Rydberg blockade on a 17-site patch of the Lieb lattice, at detuning Δ = −1

17 atoms sit on a square grid of spacing 1 (dots are empty):
  .  .  1  .  .  .
  .  .  2  .  3  .
  4  5  6  7  8  9
 10  . 11  . 12  .
  . 13 14 15 16  .
  .  .  .  . 17  .
A radius of 1.6 blockades 31 pairs. No such pair may be doubly excited. In units of half the Rabi frequency, H = −Σ σˣᵢ − Δk on the allowed configurations, where k counts excited atoms and Δ = −1. Bound the lowest energy E₀.

Bounds, including those on Hψ/ψ, ⟨k⟩ and the cliques' levels, are rounded outwards (lower ones down, upper ones up). Widths come from the printed bounds.

Keeping the blockade only inside the cliques {1}, {2,6,7}, {3}, {4,5,10}, {8,9,12}, {11,13,14}, {15,16,17} enlarges the space, which can only lower the energy. Each clique is then a superatom whose drive grows as √size, with lowest level −(−1 + √(1 + 4×3))/2 > −1.303 and −(−1 + √(1 + 4×1))/2 > −0.619, so E₀ ≥ −5×1.303 − 2×0.619 = −7.753.

Off-diagonal elements are ≤ 0, so E₀ ≥ min Hψ/ψ for any ψ > 0 (Barta). The N(k) configurations with k excitations leave at most F(k) atoms free to be excited. Take ψ = 0.47ᵏ. Then Hψ/ψ (last column) is lowest for an excited set that leaves the most free:
k | N | such a set | its free atoms | F | −k/0.47 + k − 0.47F ≥
0 | 1 | {} | {1…17} | 17 | −7.99
1 | 17 | {1} | {3…17} | 15 | −8.18
2 | 105 | {1,4} | {3,6,7,8,9,11…17} | 12 | −7.9
3 | 300 | {1,4,6} | {3,8,9,12…17} | 9 | −7.62
4 | 414 | {1,3,12,17} | {4,5,6,10,11,13,14} | 7 | −7.81
5 | 258 | {1,3,4,6,13} | {12,15,16,17} | 4 | −7.52
6 | 58 | {1,3,4,6,12,17} | {13,14} | 2 | −7.71
7 | 3 | {1,3,4,6,12,13,17} | {} | 0 | −7.9
So this ψ gives E₀ ≥ −8.18. From above, ψ = 0.4ᵏ weights the rows by N×0.16ᵏ, mostly k = 0 (12.6%), k = 1 (34.3%), k = 2 (33.9%), k = 3 (15.5%) and k = 4 (3.4%). The unrounded weights give ⟨k⟩ ≥ 1.639, so E₀ ≤ −(−1 + 2/0.4)⟨k⟩ ≤ −6.55.

Now let ψ be any function of k. Barta gives E₀ ≥ −7.86 if every ratio r(k) = ψ(k+1)/ψ(k) has F(k)r(k) ≤ 7.86 + k − k/r(k−1). Rounding each down:
  r(0) = 7.86/17 → 0.4623
  r(1) = (7.86 + 1 − 1/0.4623)/15 → 0.4464
  r(2) = (7.86 + 2 − 2/0.4464)/12 → 0.4483
  r(3) = (7.86 + 3 − 3/0.4483)/9 → 0.4631
  r(4) = (7.86 + 4 − 4/0.4631)/7 → 0.4603
  r(5) = (7.86 + 5 − 5/0.4603)/4 → 0.4993
  r(6) = (7.86 + 6 − 6/0.4993)/2 → 0.9215
and finally 7.86 + 7 − 7/0.9215 ≈ 7.3 ≥ 0. This is a tridiagonal eigenproblem with squared off-diagonals (k+1)F(k) = 17, 30, 36, 36, 35, 24, 14. Rayleigh's upper bound replaces F(k) by its mean (k+1)N(k+1)/N(k), giving 17, 2²×105/17 ≈ 24.7, 3²×300/105 ≈ 25.7, 4²×414/300 ≈ 22.1, 5²×258/414 ≈ 15.6, 6²×58/258 ≈ 8.09, 7²×3/58 ≈ 2.53.

Barta's and Rayleigh's bounds, each optimized separately, with parameters counted after symmetry and widths relative to the 6.6599 that driving provably gains:
  ψ(k), from the two tridiagonal eigenvalues (7 parameters): [−7.8547, −6.5642], 19%
  a factor per excited atom (17 parameters): [−7.5190, −6.6493], 13%
  × a function of k (23 parameters, 0.1 s): [−7.1654, −6.6512], 7.7%
  × a factor per free atom (36 parameters, 0.6 s): [−6.7090, −6.6596], 0.74%
  × pair factors at distance 2 in the blockade graph (74 parameters, 2 s): [−6.6928, −6.6597], 0.50%
  eigenvector (all 1156 configurations): [−6.6600, −6.6599]

Elsewhere ψ(k) gives [−3.78, −3.46] at Δ = −4, [−10.64, −8.61] at Δ = 0, [−19.39, −16.01] at Δ = 2 and [−140.70, −140.12] at Δ = 20. For large Δ the ends approach −7Δ − 14/Δ and −7Δ − 2.53/Δ.